Temple's bound for an excited level of H₈⁷⁺ as a piece of the simple cubic lattice

Nuclei 1–8, each of charge 1, are fixed at (0,0,0), (0,1,0), (0,1,1), (1,0,0), (1,0,1), (1,1,1), (1,2,1) and (2,1,1), in units of 2.5. An electron in ℝ³, at distances r₁, …, r₈ from them, has H = −½Δ − 1/r₁ − … − 1/r₈ in atomic units. We enclose the lowest level E that transforms like x−y under Cs, about the centroid, from a trial function's mean ⟨H⟩ and variance σ².

Bounds are rounded outwards (lower ones down, upper ones up), and gaps come from the printed numbers. Each basis's ⟨H⟩ and Eckart's numerator are rounded up, and ρ and Eckart's denominator down.

The point group Cs makes the sites within {2,4}, {3,5} and {7,8} equivalent. The distances, which the sums use unrounded, are
site | to 1 | to 2 | to 3 | to 4 | to 5 | to 6 | to 7 | to 8 | others' charge/distance, summed
1 | 0 | 2.5 | 3.54 | 2.5 | 3.54 | 4.33 | 6.12 | 6.12 | 1.92
2 | 2.5 | 0 | 2.5 | 3.54 | 4.33 | 3.54 | 4.33 | 5.59 | 2.01
3 | 3.54 | 2.5 | 0 | 4.33 | 3.54 | 2.5 | 3.54 | 5 | 2.08
6 | 4.33 | 3.54 | 2.5 | 3.54 | 2.5 | 0 | 2.5 | 2.5 | 2.40
7 | 6.12 | 4.33 | 3.54 | 5.59 | 5 | 2.5 | 0 | 3.54 | 1.74

All trial functions below have E's symmetry. If ρ is at most the next level of that symmetry, then ⟨(H−E)(H−ρ)⟩ ≥ 0, so E ≥ ⟨H⟩ − σ²/(ρ − ⟨H⟩) once ⟨H⟩ < ρ. Birman–Schwinger with N Sturmian shells on each of the 8 sites and a bounded tail certifies these floors under the first three such levels:
N | lowest | second | third | time
2 | −5.57 | −5.56 | −5.56 | 30 ms
4 | −3.07 | −2.96 | −2.94 | 40 ms
6 | −2.69 | −2.41 | −2.33 | 0.1 s
8 | −2.64 | −2.31 | −2.22 | 0.7 s
10 | −2.625 | −2.286 | −2.184 | 3.4 s
So take ρ = −2.29.

As a first trial function u, add up
e^(−0.12rᵢ²) + 8e^(−0.6rᵢ²) + 4e^(−4rᵢ²) for i = 2, and its negative for i = 4;
e^(−0.12rᵢ²) + 10e^(−0.6rᵢ²) + 5e^(−4rᵢ²) for i = 3, and its negative for i = 5;
e^(−0.6rᵢ²) for i = 7, and its negative for i = 8.
With T = −½Δ and V = T − H, normalized u has ⟨T⟩ = 0.727, ⟨V⟩ = 3.252, ‖Tu‖² = 1.410, 2⟨Tu,Vu⟩ = 6.472 and ⟨V²⟩ = 11.837. So ⟨H⟩ is in [−2.525, −2.524] and σ² = ‖Hu‖² − ⟨H⟩² ≈ 1.410 − 6.472 + 11.837 − 6.375, from unrounded integrals, is at most 0.401, which gives E ≥ −2.525 − 0.401/0.234 ≥ −4.24.

Now give each site Gaussians with exponents 0.012×2.5ʲ, j = 0–32 for s, 0–16 for p, 0–7 for d and 2–5 for f, and keep their combinations of that symmetry; the interval integrals take 42 s. Temple uses the Ritz vector, and Lehmann's bound is Temple's maximized over the basis, which grows in j or in angular momentum, whichever gives the smaller σ². The split is the percentage of σ² within 0.1 of a site, from 0.1 to 1, and beyond 1 (uncertified).
basis | size | ⟨H⟩ | σ² ≤ | split | Temple | Lehmann | its gap/(−E)
s, j≤4 | 15 | −2.503 | 0.476 | 31/49/20 | −4.74 | −4.57 | 79%
s, j≤7 | 24 | −2.547 | 0.315 | 65/17/18 | −3.78 | −3.63 | 41%
s, j≤11 | 36 | −2.548 | 0.129 | 36/19/45 | −3.05 | −3.00 | 17%
sp, j≤11 | 168 | −2.611 | 0.0470 | 85/3/12 | −2.76 | −2.75 | 5.3%
sp, j≤16 | 238 | −2.6113 | 0.0111 | 38/12/50 | −2.646 | −2.642 | 1.2%
spd, j≤16 | 390 | −2.6138 | 0.00433 | 95/1/4 | −2.628 | −2.627 | 0.50%
spd, j≤21 | 405 | −2.61388 | 0.000633 | 66/8/26 | −2.6159 | −2.6158 | 0.073%
spd, j≤26 | 420 | −2.613882 | 0.000257 | 18/19/63 | −2.61468 | −2.61461 | 0.028%
spdf, j≤26 | 528 | −2.613915 | 6.02×10⁻⁵ | 71/9/20 | −2.61411 | −2.61410 | 0.0071%
spdf, j≤32 | 546 | −2.6139159 | 2.05×10⁻⁵ | 16/26/58 | −2.613980 | −2.613971 | 0.0021%
In the last row Temple's bound is 2.05×10⁻⁵/0.324 ≈ 6.3×10⁻⁵ under ⟨H⟩, and beats the Sturmian floor −2.625.

Raising the top exponent from 27940 to 2.7×10⁶ divides σ² by 6.8 and lifts Temple's bound by 0.012, while the unrounded ⟨H⟩ moves by 5×10⁻⁹. A missing cusp costs variance in proportion to (charge × ψ)² at the site. The best ψ has |ψ| < 0.0001 at {1}, |ψ| = 0.26 at {2,4}, |ψ| = 0.35 at {3,5}, |ψ| < 0.0001 at {6} and |ψ| = 0.057 at {7,8}, which, counting every site, predicts shares of <1%, 35%, 63%, <1% and 2%; within 0.1 of the sites, the row spd, j≤16 has <1%, 35%, 63%, <1% and 2%.

Leaving out some of the 546 functions moves the two unrounded bounds as follows:
left out | ⟨H⟩ rises by | Lehmann falls by
j>11 | 5.2×10⁻⁶ | 0.11
exponents up to 0.03 | 1.8×10⁻⁸ | 1.7×10⁻⁷
p | 0.0014 | 0.023
d | 0.0015 | 0.011
f | 3.3×10⁻⁵ | 0.00051
those on {1} | 4.4×10⁻⁵ | 0.00079
those on {2,4} | 0.017 | 0.016
those on {3,5} | 0.032 | 0.072
those on {6} | 0.00026 | 0.0035
those on {7,8} | 0.00095 | 0.0014

The second level's floor from N = 4, −2.96, is under E itself and can't serve as ρ. With ρ = −2.41 from N = 6, Temple's last gap would be 0.00010 in place of 6.3×10⁻⁵. Lehmann's method with two levels under ρ = −2.19 gives E ≥ −2.613958. Its floor for the second level of this symmetry, with the second Ritz value, puts that level in [−2.26770, −2.26748], which is [0.34621, 0.34648] above E. By Eckart's inequality, at most (⟨H⟩ − E)/(ρ − E) ≤ 4.3×10⁻⁵/0.323 ≤ 0.00014 of the last Ritz vector's squared norm lies outside the true state. Altogether −2.613958 ≤ E ≤ −2.6139159.